Weighted Anderson clusters for a spin-½ Heisenberg strip with three sites, one square and two pentagons per cell

Each cell n ∈ ℤ has spins aₙ, bₙ and cₙ of length ½ (ħ = 1), and

H = Σₙ [0.5 (aₙ·cₙ + aₙ·bₙ₊₁ + bₙ·cₙ₊₁) + aₙ·aₙ₊₁ + cₙ·aₙ₊₂].

Bound the ground-state energy per cell, e, by sharing each coupling among its copies in a finite cluster, equally and then optimally.

Gaps come from the printed, rounded bounds.

If the translates of K add up to H, then e is at least K's lowest level. All bounds are verified and rounded outwards. On the consecutive sites c₁, a₂, b₂, c₂, a₃, b₃, c₃ (written c₁…c₃), equal shares give

K = (1/4) (a₂·c₂ + a₃·c₃) + a₂·a₃ + (1/2) (a₂·b₃ + b₂·c₃) + c₁·a₃.

The sectors of K begin at −1.696 for total spin ½ (14 multiplets), −1.304 for 3/2 (14), −0.806 for 5/2 (6) and 0.875 for 7/2 (1). So e ≥ −1.696.

On c₁…a₄, equal shares give

K = (1/4) (a₂·c₂ + a₃·c₃) + (1/2) (a₂·a₃ + a₃·a₄ + a₂·b₃ + b₂·c₃ + c₁·a₃ + c₂·a₄).

The sectors of K begin at −1.657 for total spin 0 (14 multiplets), −1.413 for 1 (28), −0.925 for 2 (20), −0.328 for 3 (7) and 0.875 for 4 (1). So e ≥ −1.657.

The lowest multiplet has ⟨a₂·c₂⟩ = −0.19 and ⟨a₃·c₃⟩ = −0.10; ⟨a₂·a₃⟩ = −0.259 and ⟨a₃·a₄⟩ = −0.268; ⟨c₁·a₃⟩ = −0.60 and ⟨c₂·a₄⟩ = −0.66. To first order, moving part of a positive coupling to a copy with a higher mean raises the level. Optimizing and rounding gives

K = 0.1 a₂·c₂ + 0.4 a₃·c₃ + 0.6 a₂·a₃ + 0.4 a₃·a₄ + 0.5 a₂·b₃ + 0.5 b₂·c₃ + c₁·a₃.

The sectors of K begin at −1.627 for total spin 0, −1.614 for 1, −1.194 for 2, −0.715 for 3 and 0.875 for 4. So e ≥ −1.627. This cluster's −1.626 in the table below uses the shares before rounding.

Matrix-product states of bond dimension χ give e ≤ −0.776 (χ = 2), −0.951 (χ = 4), −1.022 (χ = 8), −1.061 (χ = 16), −1.090 (χ = 32) and −1.096 (χ = 48). For 10 of the 22 clusters tried, picked by their results, the table has the lower bound with equal shares, that level's total spin, and the bound with optimized shares. A gap is the distance to −1.096 as a fraction of |e| ≈ 1.096.

cluster | spins | states | equal shares | total spin | gap | optimized | gap | time
c₁…c₃ | 7 | 128 | −1.696 | ½ | 55% | −1.686 | 54% | 0.02 s
c₁…a₄ | 8 | 256 | −1.657 | 0 | 51% | −1.626 | 48% | 0.07 s
c₁…b₄ | 9 | 512 | −1.533 | ½ | 40% | −1.390 | 27% | 0.09 s
a₁…a₄ | 10 | 1024 | −1.418 | 0 | 29% | −1.351 | 23% | 0.2 s
b₁…b₄ | 10 | 1024 | −1.397 | 1 | 27% | −1.311 | 20% | 0.2 s
c₁…c₄ | 10 | 1024 | −1.415 | 1 | 29% | −1.345 | 23% | 0.2 s
b₁…c₄ | 11 | 2048 | −1.325 | 3/2 | 21% | −1.258 | 15% | 0.2 s
b₁…a₅ | 12 | 4096 | −1.281 | 1 | 17% | −1.248 | 14% | 0.4 s
c₁…c₅ | 13 | 8192 | −1.305 | ½ | 19% | −1.225 | 12% | 0.8 s
b₁…c₅ | 14 | 16384 | −1.270 | 0 | 16% | −1.210 | 10% | 3 s

So −1.210 ≤ e ≤ −1.096. The lower bound comes from the row b₁…c₅, by a separate certificate that is not printed. Optimized, b₁…c₄ already beats the −1.270 of 14 spins with equal shares. On b₁…c₄ optimizing gains 0.067. With the rest kept equal, reweighting aₙ·cₙ, aₙ·bₙ₊₁ and bₙ·cₙ₊₁ alone recovers 94% of the unrounded gain; aₙ·aₙ₊₁ and cₙ·aₙ₊₂ alone, 25% (separate gains need not add up).

On b₁…c₅, the rounded shares below, listed from left to right, prove e ≥ −1.212. This cluster's −1.210 in the table above uses the shares before rounding. At the optimum, some state of the lowest level gives all copies of a term one mean. The means are uncertified.

term | copies' means at equal shares | new shares | common mean at the optimum | trial state
aₙ·cₙ | −0.31, −0.17, 0.04, −0.04 | 0.05, 0.13, 0.17, 0.15 | −0.168 | −0.140
aₙ·aₙ₊₁ | −0.40, −0.27, −0.32 | 0.19, 0.49, 0.32 | −0.300 | −0.276
aₙ·bₙ₊₁ | −0.22, −0.10, −0.36 | 0.09, 0.25, 0.16 | −0.273 | −0.207
bₙ·cₙ₊₁ | −0.43, −0.34, −0.68, −0.73 | 0.21, 0.11, 0.07, 0.11 | −0.469 | −0.407
cₙ·aₙ₊₂ | −0.49, −0.42, −0.57 | 0.27, 0.54, 0.19 | −0.454 | −0.444

Periodic rings have the uncertified energies per cell −0.9927 for 3 cells (above [−1.210, −1.096]), −1.0302 for 4 (above) and −1.1356 for 5 (inside).

With coupling J on aₙ·aₙ₊₁ and cₙ·aₙ₊₂, the cluster c₁…a₄ has these rounded best shares. The upper bounds use χ ≤ 16.

J | equal-share bound | shares of aₙ·cₙ | aₙ·aₙ₊₁ | cₙ·aₙ₊₂ | e ≥ | e ≤
0.25 | −1.007 | 0.2, 0.3 | 0.2, 0.05 | 0.25, 0 | −0.999 | −0.652
0.5 | −1.218 | 0.15, 0.35 | 0.35, 0.15 | 0.5, 0 | −1.204 | −0.736
1.5 | −2.107 | 0, 0.5 | 0.75, 0.75 | 1.5, 0 | −2.057 | −1.442
2 | −2.562 | 0, 0.5 | 1, 1 | 2, 0 | −2.488 | −1.844